Choosing operators to bound the splitting between two spin states: 6 electrons in 5 orbitals of sulfine

Sulfine (CH₂OS, SMILES C=S=O). Bond lengths in Å: C–S 1.63; S–O 1.46. We keep 6 electrons in 5 localized RHF/def2-SVP orbitals, and freeze the other 26. Filled in the mean field: 1 = σ(C–S), 2 = p(O), 3 = π(C–S). Empty: 4 = π*(C–S–O), 5 = σ*(C–S).

Let a_p and b_p remove an up and a down electron from orbital p, and E_pq = a_p†a_q + b_p†b_q. Then H = Σ h_pq E_pq + ½ Σ (pq|rs) (E_pq E_rs − δ_qr E_ps) is defined by these rounded integrals, with h_pq = h_qp and (pq|rs) = (qp|rs) = (rs|pq). Any others are set to zero. That can drop small repulsion integrals, apart from their mean field, which we add to h. With that and the rounding, this H is only a model of the active space. Energies are in millihartree.
h11 = −3055, h22 = −2225, h33 = −2289, h44 = −2020, h55 = −1975, h15 = 1, h23 = −101, h24 = 17, h34 = 35
(11|11) = 700, (11|22) = 288, (11|33) = 469, (11|44) = 429, (11|55) = 562, (22|22) = 640, (22|33) = 273, (22|44) = 336, (22|55) = 312, (33|33) = 414, (33|44) = 393, (33|55) = 422, (44|44) = 409, (44|55) = 416, (55|55) = 513
(12|12) = 2, (13|13) = 56, (14|14) = 16, (15|15) = 118, (23|23) = 17, (24|24) = 75, (25|25) = 5, (34|34) = 109, (35|35) = 24, (45|45) = 27
(11|15) = 39, (11|23) = −17, (11|24) = −52, (11|34) = 28, (22|15) = −33, (22|23) = 33, (22|24) = 136, (22|34) = −40, (33|15) = 11, (33|23) = −7, (33|24) = −46, (33|34) = 7, (44|15) = 26, (44|23) = −7, (44|24) = −22, (44|34) = 23, (55|15) = 34, (55|23) = −8, (55|24) = −37, (55|34) = 18
(12|13) = −6, (12|14) = −5, (12|35) = −5, (12|45) = −4, (13|14) = 6, (13|25) = −9, (13|35) = −4, (13|45) = 34, (14|25) = −3, (14|35) = 19, (14|45) = 6, (15|23) = −30, (15|24) = −19, (15|34) = 86, (23|24) = 11, (23|34) = −38, (24|34) = −20, (25|45) = −7

Let E₁ be the lowest energy of this finite-basis H for 6 electrons with total spin 0 (sector 1), and E₂ that for 6 electrons with total spin 1 (sector 2), in the same orbitals. To bound E₂ − E₁ we need both energies from both sides. ⟨H⟩ is linear in the moments γ_pq = ⟨E_pq⟩ and Γ(pq|rs) = ⟨E_pq E_rs⟩ − δ_qr γ_ps, the spin-free one- and two-electron reduced density matrices (RDMs). As H is real, we can take the state to be real, with γ_pq = γ_qp and Γ(pq|rs) = Γ(rs|pq) = Γ(qp|sr). Minimizing ⟨H⟩ over all values of the moments that meet a chosen set of necessary conditions is a semidefinite program, and gives a lower bound (the variational 2-RDM method, or bootstrap).

Our operators are the excitations E_pq, the triplet excitations M_pq = √6 b_p†a_q, the singlet pairs S_pq = b_q a_p + b_p a_q, the triplet pairs T_pq = √6 a_q a_p, the hole pairs S† and T†, and c_p = √2 a_p and c†. The square roots only clear fractions. Averaging a state over all directions of its spin leaves γ and Γ unchanged, so we always do so, for trial states too. Then γ and Γ determine the averages of our operators' products. Normal ordering gives
⟨E_pq†E_rs⟩ = δ_pr γ_qs + Γ(qp|rs)
⟨M_pq†M_rs⟩ = 3δ_pr γ_qs − Γ(qp|rs) − 2Γ(qs|rp)
⟨S_pq†S_rs⟩ = Γ(pr|qs) + Γ(ps|qr)

The N-representability conditions that we impose are:
- Sum rules, two for the number of electrons and one for the total spin: in sector 1, Σ γ_pp = 6, Σ_r Γ(pq|rr) = 5γ_pq and Σ_r Γ(pr|rq) = −γ_pq, and in sector 2, Σ γ_pp = 6, Σ_r Γ(pq|rr) = 5γ_pq and Σ Γ(pq|qp) = −10.
- Box bounds: 0 ≤ γ_pp ≤ 2, 0 ≤ Γ(pp|qq) ≤ 4, and any other γ is within ±1 and Γ within ±2.
- ⟨A†A⟩ ≥ 0 for each single operator A above.
- The square O†O has ⟨O†O⟩ ≥ 0 for every real combination O of the operators in a chosen basis, so that their moment matrix ⟨A†B⟩ is positive semidefinite. It has a block for each type of operator, and the constant 1 counts as type E. Complete blocks give the P (S, T), Q (S†, T†) and G (E, M) conditions.

This H is small enough to diagonalize, so we do that first. To make a trial state for each sector, we take the main kets of its exact lowest state, and optimize and round their amplitudes. Each trial state, which we don't normalize, gives an upper bound. In its kets, pq creates the singlet pair a_p†b_q† + a_q†b_p†, pp creates a_p†b_p†, and a lone p creates a_p†.
ψ₁ = 500|11 22 33⟩ − 88|11 22 44⟩ − 48|11 33 44⟩ − 39|11 23 44⟩ − 28|22 33 55⟩ − 15|15 22 34⟩ − 13|11 24 33⟩ + 11|13 22 45⟩ − 9|11 22 55⟩ + 8|22 44 55⟩ − 4|12 33 45⟩ + 3|15 24 33⟩ + 3|23 44 55⟩ + 3|33 44 55⟩ − 2|15 23 44⟩
Its energy is U₁ ≈ −9464.780, and its correlation energy, counted from its first ket, is 51. The orbitals hold 1.99, 1.97, 1.92, 0.11 and 0.02 electrons, each rounded separately.

ψ₂ = 100|11 22 3 4⟩ − 76|11 33 2 4⟩ − 9|11 44 2 3⟩ + 6|22 33 1 5⟩ − 6|22 55 3 4⟩ + 5|33 55 2 4⟩ − 2|15 44 2 3⟩ − 2|22 44 1 5⟩ + |11 55 2 4⟩ + |13 44 2 5⟩ + |33 45 1 2⟩
Its energy is U₂ ≈ −9338.210, and its correlation energy, counted from the determinant of its most occupied natural orbitals, is 10.1. The orbitals hold 1.99, 1.63, 1.37, 1.00 and 0.01 electrons. We also solve each sector with complete blocks beforehand, and use those bounds and the exact energies to decide when to stop.

Each sector's gap is its U minus its lower bound, a gain is a rise of that bound, and the window on E₂ − E₁ is the sum of the two gaps. We use one basis for both sectors. We start with these operators in the basis:
Complete blocks: S†, T†
The bounds are then −9578.0 and −9451.4.

At each step we look for single operators or groups of up to three that would rule out either sector's minimizer, and shortlist them by cheap estimates that use the trial states. We try each candidate by solving both sectors again, and keep the one that narrows the window most per operator. Those that we show or work through are picked afterwards: the winner, the best for each sector alone, and a sample that favours the better ones. We give each with the lowest eigenvalue that its block would have at each sector's minimizer. It can gain only where that is negative. Choices are made before rounding, and ties or very near ties are broken arbitrarily. Gains, losses and computed bounds follow from the rounded gaps, so a very small gain or loss shows as zero. Moments, matrix entries, weights and other diagnostics are each rounded from unrounded values, so they can disagree in the last digits, or show as zero when small. Numbers are computed in floating point unless they are called proved. Proved bounds are rounded outwards, and their differences come from the printed numbers. By the minimizer we mean the optimal moments, taken near their analytic centre if they aren't unique.

Step 1. The gaps are 113.2 and 113.2. We try 18 candidates, and show 10.
The minimizer in sector 1 has Γ(15|34) = −0.71 (−0.16 in ψ₁; coefficient 172 in ⟨H⟩, counting every term with this moment), γ33 = 1.91, γ44 = 0.12, γ55 = 0.07, Γ(15|43) = −0.01, Γ(15|51) = 0.00, Γ(34|34) = −0.38 and Γ(34|43) = −0.03. For O = E15 + 0.5 E34 + 0.4 E43,
⟨O†O⟩ = [γ55 + Γ(15|51)] + 0.25[γ44 + Γ(34|43)] + 0.16[γ33 + Γ(34|43)] + Γ(15|43) + 0.8Γ(15|34) + 0.4Γ(34|34) = 0.07 + 0.02 + 0.30 − 0.01 − 0.57 − 0.15 = −0.34, against 0.12 in ψ₁.
add | eigenvalue in sector 1 | in sector 2 | gain in sector 1 | in sector 2
E15, E34 | 0.067 | −0.28 | 0.0 | 14.4
E15, E34, E43 | −0.24 | −0.45 | 36.2 | 47.7
E15, E43 | −0.17 | −0.22 | 23.3 | 11.2
E15, E43, E51 | −0.23 | −0.30 | 36.1 | 19.6
E34, E51 | −0.16 | −0.14 | 8.5 | 5.7
E45, E54 | −1.9 | −0.48 | 38.2 | 11.9
M25, M45 | −0.23 | −0.38 | 2.2 | 1.5
M45, M54 | −5.6 | −1.4 | 38.6 | 10.1
S34, S44 | −0.025 | −0.83 | 0.1 | 5.6
S44, S55 | −3.6 | −1.5 | 36.5 | 12.7
We keep E15, E34 and E43.

The dual solution is a certificate: it writes ⟨H⟩ as the bound plus nonnegative terms, such as weighted squares. A term's slack is its value in ψ, so the slacks add up to the gap and show where the bound, or ψ, falls short. In a tight certificate, an operator's square can therefore have a large weight only if the operator nearly annihilates ψ. A certificate's split into squares isn't unique, so squares that we quote in different places can come from different splits.

Step 2. The gaps are 77.0 and 65.5. We try 17 candidates, and show 7.
Sector 2. Slack in each block or other part of the certificate, leaving out any that rounds to zero: box bounds 1, single operators 2, E 6, S† 33, T† 24.
Sector 2. Terms with most slack, taking at most one from each block: the square of S11† + 0.33 S44† + 0.31 S55† + 0.23 S33† + … with weight 81 has 19; the square of T12† − 0.44 T13† + 0.22 T45† + 0.14 T25† + … with weight 56 has 12.
The minimizer in sector 2 has Γ(15|24) = 0.44 (−0.03 in ψ₂; coefficient −38 in ⟨H⟩) and Γ(15|34) = −0.24 (−0.02 in ψ₂; coefficient 172 in ⟨H⟩). For A = E15, B = E42 and C = E43,
⟨A†A⟩ = γ55 + Γ(15|51) = 0.07
⟨A†B⟩ = Γ(15|24) = 0.44, ⟨B†B⟩ = γ22 + Γ(24|42) = 0.70
⟨A†C⟩ = Γ(15|34) = −0.24, ⟨B†C⟩ = γ23 + Γ(24|43) = 0.41, ⟨C†C⟩ = γ33 + Γ(34|43) = 0.78
So O = A − 0.6B + 0.5C has ⟨O†O⟩ = −0.50, against 0.056 in ψ₂.
add | eigenvalue 1 | eigenvalue 2 | gain 1 | gain 2
E11 | −0.021 | −0.027 | 2.2 | 1.6
E23 | −0.00013 | −0.00011 | 0.1 | 0.0
E42 | −0.12 | −0.31 | 13.1 | 9.9
E42, E51 | −0.19 | −0.35 | 27.0 | 20.2
E51 | −0.087 | −0.078 | 16.8 | 10.9
E55 | −0.011 | −0.27 | 0.3 | 5.5
M45, M54 | −5.7 | −1.3 | 40.5 | 11.7
We keep E51, which moves an electron from σ(C–S) to σ*(C–S). The new certificate in sector 1 has E51 in the square of E15 + 0.5 E34 + 0.17 E43 + 0.13 E51, with weight 270, and its cross terms with E51 supply 69 of the coefficient 118 of Γ(15|15) in ⟨H⟩.

Step 3. The gaps are 60.2 and 54.6. We try 16 candidates, and show 6.
The minimizer in sector 1 has Γ(45|45) = −1.94 (0.01 in ψ₁; coefficient 27 in ⟨H⟩), γ44 = 0.10, γ55 = 0.03, Γ(44|55) = 0.04 and Γ(45|54) = −0.02. For O = M45 − M54,
⟨O†O⟩ = [3γ55 − 2Γ(44|55) − Γ(45|54)] + [3γ44 − 2Γ(44|55) − Γ(45|54)] + 6Γ(45|45) = 0.03 + 0.24 − 11.64 = −11.37, against 0.4 in ψ₁.
add | eigenvalue 1 | eigenvalue 2 | gain 1 | gain 2
E23 | −0.0013 | −0.000075 | 0.1 | 0.0
E32 | −0.013 | −0.13 | 1.1 | 7.8
E33 | −0.039 | −0.053 | 2.4 | 5.2
E42 | −0.089 | −0.26 | 10.2 | 9.3
M35, M45 | −0.22 | −0.64 | 0.8 | 4.4
M45, M54 | −5.7 | −1.4 | 40.4 | 11.4
We keep M45 and M54.

Step 4. The gaps are 19.83 and 43.2. We try 24 candidates, and show 5.
Sector 2. Slack by part: box bounds 0.2, single operators 1.6, E 5.0, M 1.6, S† 16.7, T† 18.1.
Sector 2. Terms with most slack: the square of T12† − 0.2 T13† + 0.16 T45† + 0.14 T25† + … with weight 71 has 10; the square of S14† + 0.89 S13† − 0.66 S12† − 0.47 S25† + … with weight 26 has 9.
The minimizer in sector 2 has Γ(15|24) = 0.32 (−0.03 in ψ₂; coefficient −38 in ⟨H⟩). For A = E15, B = E42 and C = E43,
⟨A†A⟩ = γ55 + Γ(15|51) = 0.05
⟨A†B⟩ = Γ(15|24) = 0.32, ⟨B†B⟩ = γ22 + Γ(24|42) = 0.63
⟨A†C⟩ = Γ(15|34) = −0.14, ⟨B†C⟩ = γ23 + Γ(24|43) = 0.44, ⟨C†C⟩ = γ33 + Γ(34|43) = 0.62
So O = A − 0.6B + 0.5C has ⟨O†O⟩ = −0.36, against 0.056 in ψ₂.
add | eigenvalue 1 | eigenvalue 2 | gain 1 | gain 2
E24, E42 | −0.18 | −0.27 | 9.69 | 7.1
E32 | −0.011 | −0.073 | 0.21 | 4.7
E42 | −0.10 | −0.24 | 9.63 | 7.0
S15, S55 | −0.014 | −0.38 | 0.01 | 4.4
S25, S35, S45 | −0.15 | −0.72 | 1.78 | 5.8
We keep E42, which moves an electron from p(O) to π*(C–S–O).

Step 5. The gaps are 10.20 and 36.2. We try 24 candidates, and show 6.
Sector 1. Slack by part: single operators 0.8, E 0.7, M 0.7, S† 6.2, T† 1.8.
The minimizer in sector 2 has Γ(23|34) = −0.27 (0.00 in ψ₂; coefficient −76 in ⟨H⟩) and Γ(15|23) = −0.15 (−0.01 in ψ₂; coefficient −60 in ⟨H⟩). For A = E34, B = E15 and C = E32,
⟨A†A⟩ = γ44 + Γ(34|43) = 0.01
⟨A†B⟩ = Γ(15|43) = 0.012, ⟨B†B⟩ = γ55 + Γ(15|51) = 0.04
⟨A†C⟩ = γ24 + Γ(23|34) = −0.14, ⟨B†C⟩ = Γ(15|23) = −0.15, ⟨C†C⟩ = γ22 + Γ(23|32) = 0.47
So O = A + 0.7B + 0.5C has ⟨O†O⟩ = −0.081, against 0.11 in ψ₂.
add | eigenvalue 1 | eigenvalue 2 | gain 1 | gain 2
E25, E45 | −0.064 | −1.1 | 1.23 | 11.3
E32 | −0.00063 | −0.083 | 0.02 | 8.4
E44 | −0.089 | −0.24 | 0.48 | 2.5
M14 | −0.35 | −0.0057 | 1.31 | 0.0
M35 | −0.30 | −0.76 | 0.27 | 5.2
S35, S45 | −0.21 | −0.92 | 0.28 | 7.9
We keep E32, which moves an electron from p(O) to π(C–S).

Step 6. The gaps are 10.18 and 27.84. We try 24 candidates, and show 8.
The minimizer in sector 2 has Γ(35|54) = −1.02 (0.00 in ψ₂; coefficient 0 in ⟨H⟩), γ55 = 0.03, Γ(33|55) = 0.05, Γ(34|55) = 0.09, Γ(35|53) = −0.03, Γ(44|55) = 0.04 and Γ(45|54) = −0.03. For O = M35 − M45,
⟨O†O⟩ = [3γ55 − 2Γ(33|55) − Γ(35|53)] + [3γ55 − 2Γ(44|55) − Γ(45|54)] + 2[2Γ(34|55) + Γ(35|54)] = 0.02 + 0.04 − 1.68 = −1.62, against 0.03 in ψ₂.
add | eigenvalue 1 | eigenvalue 2 | gain 1 | gain 2
E24 | −0.0045 | −0.019 | 0.10 | 0.42
E25, E45 | −0.063 | −0.90 | 1.22 | 8.16
E33 | −0.0020 | −0.10 | 0.03 | 1.47
M14 | −0.35 | −0.038 | 1.34 | 0.62
M21 | −0.0020 | −0.011 | 0.03 | 0.33
M25 | −0.19 | −0.49 | 0.99 | 5.54
M35 | −0.28 | −0.83 | 0.27 | 5.74
M53 | −0.0048 | −0.0060 | 0.03 | 0.10
We keep M25, which moves an electron from σ*(C–S) to p(O) and flips its spin. Since M25 takes an electron from the nearly empty σ*(C–S), it nearly annihilates ψ₂, and its square averages to only 0.0066 there. The new certificate in sector 2 has M25 in the square of M45 + 0.19 M25 − 0.11 M54, with weight 31, and its cross terms with M25 supply −12 of the coefficient −14 of Γ(25|54) in ⟨H⟩.

Step 7. The gaps are 9.19 and 22.30. We try 23 candidates, and show 7.
The minimizer in sector 2 has Γ(11|34) = −0.38 (−0.09 in ψ₂; coefficient 56 in ⟨H⟩) and Γ(11|24) = 0.20 (−0.11 in ψ₂; coefficient −104 in ⟨H⟩). For A = E34, B = E43, C = E42 and D = E11,
⟨A†A⟩ = γ44 + Γ(34|43) = 0.027
⟨A†B⟩ = Γ(34|34) = 0.005, ⟨B†B⟩ = γ33 + Γ(34|43) = 0.43
⟨A†C⟩ = Γ(24|34) = −0.002, ⟨B†C⟩ = γ23 + Γ(24|43) = 0.481, ⟨C†C⟩ = γ22 + Γ(24|42) = 0.61
⟨A†D⟩ = Γ(11|34) = −0.38, ⟨B†D⟩ = Γ(11|34) = −0.38, ⟨C†D⟩ = Γ(11|24) = 0.20, ⟨D†D⟩ = γ11 + Γ(11|11) = 3.94
So O = A + 0.9B − 0.7C + 0.2D has ⟨O†O⟩ = −0.11, against 0.14 in ψ₂.
add | eigenvalue 1 | eigenvalue 2 | gain 1 | gain 2
1 | −0.0032 | −0.044 | 0.08 | 0.61
E11 | −0.0037 | −0.048 | 0.08 | 0.58
E23 | −0.0013 | −0.049 | 0.07 | 0.48
E33 | −0.0041 | −0.12 | 0.10 | 1.19
E55 | −0.0076 | −0.25 | 0.04 | 2.38
M13 | −0.022 | −0.026 | 0.41 | 0.43
M14 | −0.39 | −0.025 | 1.50 | 0.47
We keep E55, which counts the electrons in σ*(C–S).

Step 8. The gaps are 9.15 and 19.92. We try 23 candidates, and show 8.
The minimizer in sector 2 has Γ(24|55) = −0.10 (0.00 in ψ₂; coefficient −74 in ⟨H⟩), γ44 = 0.98, γ55 = 0.04, Γ(24|42) = −0.98 and Γ(55|55) = 0.03. For O = E24 + 0.7 E55,
⟨O†O⟩ = [γ44 + Γ(24|42)] + 0.49[γ55 + Γ(55|55)] + 1.4Γ(24|55) = 0.000 + 0.034 − 0.140 = −0.106, against 0.015 in ψ₂.
add | eigenvalue 1 | eigenvalue 2 | gain 1 | gain 2
E11 | −0.0048 | −0.0049 | 0.27 | 0.14
E23 | −0.0014 | −0.022 | 0.08 | 0.73
E24 | −0.013 | −0.082 | 0.36 | 1.70
E33 | −0.0053 | −0.047 | 0.31 | 1.01
M12 | −0.020 | −0.019 | 0.32 | 0.36
M14 | −0.38 | −0.029 | 1.47 | 0.23
M41 | −0.0086 | −0.0064 | 0.11 | 0.11
S15, S33, S44 | −0.20 | −0.0055 | 1.21 | 0.03
We keep E24, which moves an electron from π*(C–S–O) to p(O). The new certificate in sector 2 has E24 in the square of E24 − 0.41 E34 + 0.38 E55 − 0.13 E15 + …, with weight 35, and its cross terms with E24 supply −29 of the coefficient −40 of Γ(24|43) in ⟨H⟩.

Step 9. The gaps are 8.79 and 18.22. We try 22 candidates, and show 7.
Sector 1. Terms with most slack: the square of S11† + 0.9 S33† + 0.85 S15† + 0.72 S22† + … with weight 29 has 1.6; the square of T14† − 0.53 T12† + 0.29 T35† − 0.22 T25† + … with weight 57 has 0.9; the square of M45 − 0.33 M54 − 0.11 M25 with weight 13 has 0.9.
The minimizer in sector 2 has Γ(13|45) = −0.16 (−0.04 in ψ₂; coefficient 68 in ⟨H⟩), Γ(45|54) = −0.031 (−0.005 in ψ₂; coefficient 27 in ⟨H⟩), γ11 = 1.97, γ55 = 0.031 and Γ(13|31) = −1.38. For O = E45 + 0.3 E31,
⟨O†O⟩ = [γ55 + Γ(45|54)] + 0.09[γ11 + Γ(13|31)] + 0.6Γ(13|45) = 0.000 + 0.053 − 0.096 = −0.043, against 0.039 in ψ₂.
add | eigenvalue 1 | eigenvalue 2 | gain 1 | gain 2
1 | −0.0064 | −0.0032 | 0.48 | 0.14
E23 | −0.0029 | −0.026 | 0.15 | 1.36
E31, E45 | −0.011 | −0.042 | 0.54 | 3.74
E33 | −0.0071 | −0.028 | 0.58 | 0.82
M14 | −0.35 | −0.034 | 1.22 | 0.58
M41 | −0.0064 | −0.0038 | 0.09 | 0.09
S15, S44 | −0.14 | −0.0029 | 0.88 | 0.02
We keep E31 and E45. To see why E45 and E31 go together, note that E45|22 33 1 5⟩ = −E31|11 22 3 4⟩. These kets have amplitudes 6 and 100 in ψ₂, so they cancel in E45 + 0.06 E31. Its square averages to 0.0038 in ψ₂, against 0.0064 for E45 alone. The new certificate in sector 2 has E31 in the square of E45 + 0.16 E31, with weight 136, and its cross terms with E31 supply 42 of the coefficient 68 of Γ(13|45) in ⟨H⟩.

Step 10. The gaps are 8.25 and 14.48. We try 28 candidates, and show 9.
The minimizer in sector 2 has Γ(25|54) = 0.07 (0.00 in ψ₂; coefficient −14 in ⟨H⟩). For A = E25 and B = E45,
⟨A†A⟩ = γ55 + Γ(25|52) = 0
⟨A†B⟩ = Γ(25|54) = 0.066, ⟨B†B⟩ = γ55 + Γ(45|54) = 0.01
So O = A − 0.9B has ⟨O†O⟩ = −0.11, against 0.008 in ψ₂.
add | eigenvalue 1 | eigenvalue 2 | gain 1 | gain 2
E13 | −0.00055 | −0.023 | 0.03 | 0.44
E21 | −0.0013 | −0.0086 | 0.12 | 0.68
E23 | −0.0033 | −0.021 | 0.15 | 1.20
E25 | −0.0078 | −0.073 | 0.41 | 1.22
E33 | −0.0053 | −0.038 | 0.44 | 0.89
E35 | −0.0063 | −0.017 | 0.18 | 0.48
E54 | −0.0026 | −0.012 | 0.12 | 0.77
M12 | −0.019 | −0.010 | 0.41 | 0.21
M14 | −0.36 | −0.025 | 1.24 | 0.16
We keep E25, which moves an electron from σ*(C–S) to p(O). Since E25 takes an electron from the nearly empty σ*(C–S), it nearly annihilates ψ₂, and its square averages to only 0.0019 there. The new certificate in sector 2 has E25 in the square of E25 − 0.15 E45 − 0.06 E31, with weight 83, and its cross terms with E25 supply −9.3 of the coefficient −18 of Γ(13|25) in ⟨H⟩.

Step 11. The gaps are 7.84 and 13.26. We try 27 candidates, and show 10.
The minimizer in sector 1 has Γ(14|54) = −0.13 (0.00 in ψ₁; coefficient 12 in ⟨H⟩), γ44 = 0.12, γ55 = 0.02, Γ(14|41) = −0.12 and Γ(45|54) = 0.01. For O = E14 + 0.9 E45,
⟨O†O⟩ = [γ44 + Γ(14|41)] + 0.81[γ55 + Γ(45|54)] + 1.8Γ(14|54) = 0.00 + 0.02 − 0.23 = −0.21, against 0.015 in ψ₁.
add | eigenvalue 1 | eigenvalue 2 | gain 1 | gain 2
E11, E33 | −0.0070 | −0.073 | 0.63 | 1.81
E12, E13, E35 | −0.022 | −0.075 | 1.26 | 1.07
E14 | −0.12 | −0.020 | 1.24 | 0.47
E23 | −0.0041 | −0.017 | 0.17 | 1.10
E33, E44 | −0.0072 | −0.13 | 0.55 | 1.79
E41 | −0.00042 | −0.022 | 0.03 | 0.77
E44 | −0.0031 | −0.019 | 0.14 | 1.10
M12 | −0.019 | −0.012 | 0.35 | 0.27
M31 | −0.010 | −0.0039 | 0.30 | 0.13
S15, S33, S44 | −0.19 | −0.010 | 1.01 | 0.06
We keep E14, which moves an electron from π*(C–S–O) to σ(C–S). The new certificate in sector 1 has E14 in the square of E25 − 0.33 E45 − 0.28 E14 − 0.11 E31, with weight 64, and its cross terms with E14 supply all of the coefficient 12 of Γ(14|54) in ⟨H⟩.

Step 12. The gaps are 6.60 and 12.79. We try 24 candidates, and show 8.
Sector 2. Terms with most slack: the square of S11† + 0.84 S33† − 0.4 S24† + 0.28 S44† + … with weight 59 has 2.1; the square of M45 − 0.19 M25 − 0.09 M54 with weight 35 has 1.5.
The minimizer in sector 1 has Γ(35|35) = −0.125 (−0.03 in ψ₁; coefficient 24 in ⟨H⟩), Γ(35|54) = −0.016 (0.000 in ψ₁; coefficient 0 in ⟨H⟩), γ33 = 1.92, γ55 = 0.020, Γ(35|45) = −0.01, Γ(35|53) = −0.020 and Γ(45|54) = 0.00. For O = E35 + 0.4 E45 + 0.1 E53,
⟨O†O⟩ = [γ55 + Γ(35|53)] + 0.16[γ55 + Γ(45|54)] + 0.01[γ33 + Γ(35|53)] + 0.8Γ(35|54) + 0.2Γ(35|35) + 0.08Γ(35|45) = 0.0000 + 0.0032 + 0.0190 − 0.0128 − 0.0250 − 0.0008 = −0.0164, against 0.016 in ψ₁.
add | eigenvalue 1 | eigenvalue 2 | gain 1 | gain 2
E22 | −0.0054 | −0.0037 | 0.39 | 0.08
E22, E44 | −0.0065 | −0.077 | 0.63 | 1.69
E23 | −0.0045 | −0.018 | 0.16 | 1.11
E33, E44 | −0.0071 | −0.12 | 0.66 | 1.73
E35, E53 | −0.018 | −0.068 | 0.97 | 0.86
E41 | −0.00076 | −0.021 | 0.04 | 0.78
M21 | −0.0054 | −0.0040 | 0.13 | 0.13
S33, S44, S55 | −0.031 | −0.17 | 0.19 | 0.84
We keep E23, which moves an electron from π(C–S) to p(O). Note that E24|11 44 2 3⟩ = −E23|11 33 2 4⟩. These kets have amplitudes −9 and −76 in ψ₂, so they cancel in E24 + 0.12 E23. Its square averages to 0.0010 in ψ₂, against 0.0060 for E24 alone. The new certificate in sector 2 has E23 in the square of E15 − 0.75 E24 + 0.18 E55 − 0.12 E23 + …, with weight 105, and its cross terms with E23 supply −26 of the coefficient −60 of Γ(15|32) in ⟨H⟩.

Step 13. The gaps are 6.44 and 11.68. We try 24 candidates, and show 7.
Sector 2. Slack by part: box bounds 0.3, single operators 0.5, E 2.8, M 1.4, S† 4.7, T† 2.0.
The minimizer in sector 2 has Γ(14|45) = −0.123 (−0.01 in ψ₂; coefficient 12 in ⟨H⟩), γ15 = −0.057 (0.00 in ψ₂; coefficient 2 in ⟨H⟩), γ11 = 1.98, γ55 = 0.024, Γ(13|31) = −1.35, Γ(13|41) = 0.05, Γ(13|45) = −0.10, Γ(14|41) = −0.99 and Γ(45|54) = −0.009. For O = E45 + 0.2 E41 + 0.1 E31,
⟨O†O⟩ = [γ55 + Γ(45|54)] + 0.04[γ11 + Γ(14|41)] + 0.01[γ11 + Γ(13|31)] + 0.4[γ15 + Γ(14|45)] + 0.2Γ(13|45) + 0.04Γ(13|41) = 0.015 + 0.040 + 0.006 − 0.072 − 0.020 + 0.002 = −0.029, against 0.042 in ψ₂.
add | eigenvalue 1 | eigenvalue 2 | gain 1 | gain 2
1 | −0.0064 | −0.037 | 0.50 | 0.52
E33 | −0.0068 | −0.065 | 0.52 | 0.61
E35 | −0.0040 | −0.11 | 0.24 | 0.24
E41 | −0.00062 | −0.034 | 0.04 | 0.87
E44 | −0.00074 | −0.0045 | 0.02 | 0.07
M31 | −0.0088 | −0.0032 | 0.22 | 0.09
M35, M41, M53 | −0.034 | −0.11 | 0.31 | 0.20
We keep E33, which counts the electrons in π(C–S).

Step 14. The gaps are 5.92 and 11.07. We try 24 candidates, and show 9.
The minimizer in sector 2 has Γ(13|45) = −0.10 (−0.04 in ψ₂; coefficient 68 in ⟨H⟩) and Γ(45|45) = −0.08 (0.00 in ψ₂; coefficient 27 in ⟨H⟩). For A = E45, B = E31 and C = E54,
⟨A†A⟩ = γ55 + Γ(45|54) = 0.0151
⟨A†B⟩ = Γ(13|45) = −0.098, ⟨B†B⟩ = γ11 + Γ(13|31) = 0.63
⟨A†C⟩ = Γ(45|45) = −0.076, ⟨B†C⟩ = Γ(13|54) = −0.01, ⟨C†C⟩ = γ44 + Γ(45|54) = 0.99
So O = A + 0.15B + 0.1C has ⟨O†O⟩ = −0.0057, against 0.018 in ψ₂.
add | eigenvalue 1 | eigenvalue 2 | gain 1 | gain 2
E13, E21, E54 | −0.012 | −0.015 | 0.41 | 0.91
E22 | −0.0055 | −0.0085 | 0.17 | 0.43
E41 | −0.000040 | −0.0055 | 0.01 | 0.32
E52 | −0.00062 | −0.0013 | 0.06 | 0.08
E54 | −0.0052 | −0.0079 | 0.19 | 0.52
M13 | −0.0085 | −0.0020 | 0.17 | 0.05
M15, M34, M51 | −0.0049 | −0.034 | 0.04 | 0.67
M31 | −0.0095 | −0.0033 | 0.27 | 0.11
M35, M41, M53 | −0.027 | −0.027 | 0.32 | 0.03
We keep E54, which moves an electron from π*(C–S–O) to σ*(C–S).

Step 15. The gaps are 5.73 and 10.55. We try 22 candidates, and show 6.
The minimizer in sector 1 has Γ(35|35) = −0.124 (−0.03 in ψ₁; coefficient 24 in ⟨H⟩), Γ(35|53) = −0.019 (−0.014 in ψ₁; coefficient 24 in ⟨H⟩), γ33 = 1.92 and γ55 = 0.019. For O = E35 + 0.07 E53,
⟨O†O⟩ = [γ55 + Γ(35|53)] + 0.0049[γ33 + Γ(35|53)] + 0.14Γ(35|35) = 0.0000 + 0.0093 − 0.0174 = −0.0081, against 0.0059 in ψ₁.
add | eigenvalue 1 | eigenvalue 2 | gain 1 | gain 2
E22 | −0.0049 | −0.0089 | 0.10 | 0.58
E35, E53 | −0.011 | −0.049 | 0.82 | 0.61
E41 | −0.000057 | −0.0051 | 0.00 | 0.31
E44 | −0.0011 | −0.0082 | 0.02 | 0.33
M15, M34, M51 | −0.0056 | −0.033 | 0.05 | 0.79
S11, S33, S55 | −0.031 | −0.067 | 0.43 | 0.70
We keep E35 and E53. Note that E35|11 22 55⟩ = E53|11 22 33⟩. These kets have amplitudes −9 and 500 in ψ₁, so they cancel in E35 + 0.018 E53. Its square averages to 0.00071 in ψ₁, against 0.0013 for E35 alone. The new certificate in sector 1 has E53 in the square of E35 + 0.42 E14 + 0.08 E45 + 0.04 E53 + …, with weight 108, and its cross terms with E53 supply 9.0 of the coefficient 24 of Γ(35|35) in ⟨H⟩.

Step 16. The gaps are 4.91 and 9.94. We try 23 candidates, and show 8.
Sector 1. Slack by part: box bounds 0.01, single operators 0.14, E 1.29, M 0.72, S† 1.97, T† 0.78.
Sector 1. Terms with most slack: the square of M45 − 0.25 M25 − 0.07 M54 with weight 25 has 0.7; the square of S34† − 0.33 S23† − 0.29 S22† + 0.06 S15† + … with weight 48 has 0.6.
The minimizer in sector 2 has γ44 = 0.999 (1.004 in ψ₂) and Γ(22|22) = 1.247 (1.261 in ψ₂). For A = E34, B = E23, C = E22 and D = E33,
⟨A†A⟩ = γ44 + Γ(34|43) = 0.0061
⟨A†B⟩ = Γ(23|43) = −0.0008, ⟨B†B⟩ = γ33 + Γ(23|32) = 0.3655
⟨A†C⟩ = Γ(22|34) = −0.0419, ⟨B†C⟩ = γ23 + Γ(22|23) = 0.9499, ⟨C†C⟩ = γ22 + Γ(22|22) = 2.871
⟨A†D⟩ = γ34 + Γ(33|34) = −0.0913, ⟨B†D⟩ = Γ(23|33) = 0.4747, ⟨C†D⟩ = Γ(22|33) = 2.0017, ⟨D†D⟩ = γ33 + Γ(33|33) = 2.117
So O = A + 0.6B − 0.37C + 0.25D has ⟨O†O⟩ = −0.0022, against 0.0024 in ψ₂.
add | eigenvalue 1 | eigenvalue 2 | gain 1 | gain 2
E11, E44 | −0.013 | −0.015 | 0.74 | 0.89
E13 | −0.0028 | −0.0053 | 0.02 | 0.38
E21 | −0.0043 | −0.0039 | 0.23 | 0.41
E22 | −0.0034 | −0.0078 | 0.22 | 0.77
E22, E44 | −0.0080 | −0.010 | 0.44 | 1.09
E41 | −0.000053 | −0.0092 | 0.00 | 0.63
M35 | −0.0019 | −0.0039 | 0.01 | 0.11
M52 | −0.00025 | −0.0018 | 0.00 | 0.05
We keep E22, which counts the electrons in p(O). Note that E33|11 22 3 4⟩ = 0.5 E22|11 22 3 4⟩. So this ket of ψ₂ is annihilated by E33 − 0.5 E22. Its square averages to 0.82 in ψ₂, against 2.1 for E33 alone. The new certificate in sector 2 has E22 in the square of E34 + 0.89 E15 + 0.35 E33 − 0.29 E22 + 0.08 E43 + …, with weight 107, and its cross terms with E22 supply −67 of the coefficient −80 of Γ(22|34) in ⟨H⟩.

Step 17. The gaps are 4.69 and 9.17. We try 22 candidates, and show 9.
The minimizer in sector 2 has Γ(13|45) = −0.09 (−0.04 in ψ₂; coefficient 68 in ⟨H⟩). For A = E35, B = E21, C = E45 and D = E31,
⟨A†A⟩ = γ55 + Γ(35|53) = 0.002
⟨A†B⟩ = Γ(12|35) = −0.0093, ⟨B†B⟩ = γ11 + Γ(12|21) = 0.364
⟨A†C⟩ = Γ(35|54) = −0.0004, ⟨B†C⟩ = Γ(12|45) = 0.0595, ⟨C†C⟩ = γ55 + Γ(45|54) = 0.015
⟨A†D⟩ = γ15 + Γ(13|35) = 0.0016, ⟨B†D⟩ = Γ(12|31) = −0.4736, ⟨C†D⟩ = Γ(13|45) = −0.0907, ⟨D†D⟩ = γ11 + Γ(13|31) = 0.637
So O = A + 0.8B + 0.8C + 0.7D has ⟨O†O⟩ = −0.012, against 0.0076 in ψ₂.
add | eigenvalue 1 | eigenvalue 2 | gain 1 | gain 2
1 | −0.0015 | −0.00085 | 0.29 | 0.08
E11, E44 | −0.012 | −0.017 | 0.96 | 0.92
E13 | −0.0027 | −0.0037 | 0.01 | 0.32
E21 | −0.0031 | −0.0065 | 0.17 | 0.83
E41 | −0.00011 | −0.010 | 0.01 | 0.72
M12 | −0.00013 | −0.00046 | 0.00 | 0.01
M13 | −0.00090 | −0.00057 | 0.02 | 0.01
M21 | −0.0051 | −0.0028 | 0.14 | 0.06
S44, S55 | −0.00094 | −0.087 | 0.01 | 0.44
We keep E21, which moves an electron from σ(C–S) to p(O). The operator E21 + 0.8 E31 puts an electron into the combination of orbitals φ2 + 0.8φ3 (where φ_p is orbital p), which already holds 1.99 electrons. So its square averages to only 0.011 in ψ₂, against 0.37 for E21 alone. The new certificate in sector 2 has E21 in the square of E35 + 0.82 E45 + 0.6 E21 + 0.57 E31 + …, with weight 78.

Step 18. The gaps are 4.52 and 8.34. We try 22 candidates, and show 5.
Sector 1. The off-diagonal moments that lower the minimizer's energy most, relative to ψ₁, are Γ(15|15) = −0.143 (−0.113 in ψ₁; coefficient 118 in ⟨H⟩), Γ(22|24) = −0.058 (−0.049 in ψ₁; coefficient 272 in ⟨H⟩) and Γ(35|35) = −0.09 (−0.03 in ψ₁; coefficient 24 in ⟨H⟩).
The minimizer in sector 1 has Γ(44|55) = 0.023 (0.010 in ψ₁) and Γ(33|55) = 0.030 (0.021 in ψ₁). For A = E55, B = E11, C = E33 and D = E44,
⟨A†A⟩ = γ55 + Γ(55|55) = 0.0178
⟨A†B⟩ = Γ(11|55) = 0.0071, ⟨B†B⟩ = γ11 + Γ(11|11) = 3.957
⟨A†C⟩ = Γ(33|55) = 0.0296, ⟨B†C⟩ = Γ(11|33) = 3.810, ⟨C†C⟩ = γ33 + Γ(33|33) = 3.815
⟨A†D⟩ = Γ(44|55) = 0.0233, ⟨B†D⟩ = Γ(11|44) = 0.214, ⟨C†D⟩ = Γ(33|44) = 0.065, ⟨D†D⟩ = γ44 + Γ(44|44) = 0.225
So O = A + 0.6B − 0.6C − 0.5D has ⟨O†O⟩ = −0.011, against 0.019 in ψ₁.
add | eigenvalue 1 | eigenvalue 2 | gain 1 | gain 2
E11, E44 | −0.011 | −0.016 | 0.88 | 0.78
E12 | −0.00021 | −0.0038 | 0.01 | 0.29
E13 | −0.0017 | −0.0039 | 0.04 | 0.26
M35, M41, M53 | −0.026 | −0.0014 | 0.34 | 0.02
S11, S44, S55 | −0.022 | −0.11 | 0.50 | 1.34
We keep E11 and E44. The sum E11 + E55 counts the electrons in σ(C–S) and σ*(C–S) together, and that number fluctuates much less than its parts: its variance is 0.0012 in ψ₁, against 0.021 for E11 alone. The new certificate in sector 1 has E11 in the square of E55 + 0.92 E11 + 0.74 E15 − 0.73 E33 + …, with weight 31.

Step 19. The gaps are 3.64 and 7.56. We try 20 candidates, and show 8.
The minimizer in sector 2 has Γ(45|45) = −0.068 (0.00 in ψ₂; coefficient 27 in ⟨H⟩), Γ(11|11) = 1.99, Γ(14|14) = 0.01, Γ(15|15) = −0.16, Γ(44|44) = 0.00 and Γ(55|55) = 0. For O = S55 + 0.9 S44 + 0.1 S11,
⟨O†O⟩ = 2Γ(55|55) + 1.62Γ(44|44) + 0.02Γ(11|11) + 3.6Γ(45|45) + 0.4Γ(15|15) + 0.36Γ(14|14) = 0.00 + 0.00 + 0.04 − 0.24 − 0.06 + 0.00 = −0.26, against 0.026 in ψ₂.
add | eigenvalue 1 | eigenvalue 2 | gain 1 | gain 2
E13 | −0.0021 | −0.0090 | 0.05 | 0.57
M12 | −0.00059 | −0.00014 | 0.00 | 0.00
M15, M43, M51 | −0.0081 | −0.016 | 0.27 | 0.51
M21 | −0.0049 | −0.0027 | 0.03 | 0.02
M41 | −0.000066 | −0.000054 | 0.00 | 0.00
M53 | −0.000057 | −0.00012 | 0.00 | 0.00
S11, S44, S55 | −0.011 | −0.15 | 0.13 | 1.14
S11, S55 | −0.0068 | −0.026 | 0.06 | 0.50
We keep E13, which moves an electron from π(C–S) to σ(C–S). The new certificate in sector 2 has E13 in the square of E45 + 0.33 E13 + 0.3 E31 − 0.29 E25 + …, with weight 117, and its cross terms with E13 supply 24 of the coefficient 56 of Γ(13|13) in ⟨H⟩.

With 25 operators added, the gaps are 3.59 and 6.99. We stop here to keep the program small. Complete blocks would leave 1.627 and 3.34.

The sum-of-squares certificate for the conditions that we chose, rounded to rational numbers and verified in exact arithmetic, proves E₁ ≥ −9468.38. These are some of its main squares:
weight | operator | slack
372 | E15 + 0.32 E34 + 0.13 E43 + 0.09 E51 + … | 0.39
159 | S22† + 0.47 S24† + 0.25 S23† + 0.09 S33† + … | 0.04
114 | E34 + 0.19 E43 − 0.15 E24 + 0.14 E23 + … | 0.32
35 | S33† − 0.71 S24† − 0.22 S34† + 0.21 S44† + … | 0.13

The sum-of-squares certificate for the conditions that we chose, rounded to rational numbers and verified in exact arithmetic, proves E₂ ≥ −9345.21. These are some of its main squares:
weight | operator | slack
313 | E15 + 0.34 E34 − 0.2 E22 + 0.18 E43 + … | 0.5
164 | S13† − 0.36 S25† − 0.27 S35† + 0.11 S45† + … | 0.7
132 | E35 + 0.39 E21 + 0.29 E31 + 0.18 E14 + … | 0.8
8.4 | T25† + 0.79 T35† + 0.7 T14† + 0.42 T13† + … | 0.05

With the trial states, we have proved −9468.38 ≤ E₁ ≤ −9464.78 and −9345.21 ≤ E₂ ≤ −9338.21, and so 119.57 ≤ E₂ − E₁ ≤ 130.17. In particular, sector 1 is the lower. This holds for this rounded H, and is not a bound for the real molecule. Our earlier diagonalization gave E₂ − E₁ ≈ 126.28.